A Delsarte–Yudin test of the axes through a Reed–Solomon code of length 6 and dimension 2 over GF(5) as a ground state of −ln r on ℝP²³

N = 25 undirected axes in ℝ²⁴ act as classical particles. Two at an angle θ have the distance r = sin θ. The energy E sums −ln r over all 300 pairs, and E₀ is its minimum. The candidate is the axes through the values of all polynomials of degree below 2 over GF(5) at 5 fixed points, followed by the coefficient of degree 1, with each symbol replaced by a vertex of a regular simplex in ℝ⁴ centred at 0 and the whole vector normalized.

Bounds are rounded outwards (lower ones down, upper ones up).

Words that differ in w places have the inner product 1 − (5/24)w. Any 2 symbols determine a word, so inclusion–exclusion counts its partners as 24 at w = 5. For axes these inner products are squared.

With t = cos²θ, a pair has f(t) = −½ ln(1 − t). The zonal polynomials of ℝP²³ are P₁ = (24t − 1)/23, P₂ = (728t² − 156t + 3)/575, P₃ = (1792t³ − 840t² + 84t − 1)/1035, … Decimals are calculated from unrounded values, and then rounded.
t | partners n | f | P₁ | P₂ | P₃
1/576 | 24 | 0.00086881 | −1/24 | 197/41472 | −5561/6718464
So E/N = ½ Σ n f = 0.0104257. The candidate's structure factors S_k = 1 + Σ n P_k are S₁ = 0, S₂ = 1925/1728, S₃ = 274375/279936, so it's a 1-design. Any configuration's S_k are sums of squares, and for h = Σ c_k P_k,
2E/N = 25c₀ − h(1) + Σ n (f − h) + Σ_(k≥1) c_k S_k.
A bound needs h ≤ f and c₁, c₂, … ≥ 0.

Equality needs h to touch f at the candidate's value of t, tangentially. That takes degree 1, which the design's strength covers. At t = 1/576, f = 0.00086881 and f′ = 0.50087, so the tangent is h = 0.0208688 + 0.48 P₁. The slack f − h = (t − 1/576)² f⁽²⁾(ξ)/2 is nonnegative, like every derivative of f.

Hence E₀/N ≥ (25c₀ − h(1))/2 ≈ (25 × 0.0208688 − 0.500869)/2. Both slack sums vanish exactly on the candidate, so it is a ground state, and 0.010425 ≤ E₀/N ≤ 0.010426. Newton's products have no negative coefficient on P₁, P₂, …, so the proof works for every f with nonnegative derivatives: the candidate is universally optimal in Cohn and Kumar's sense.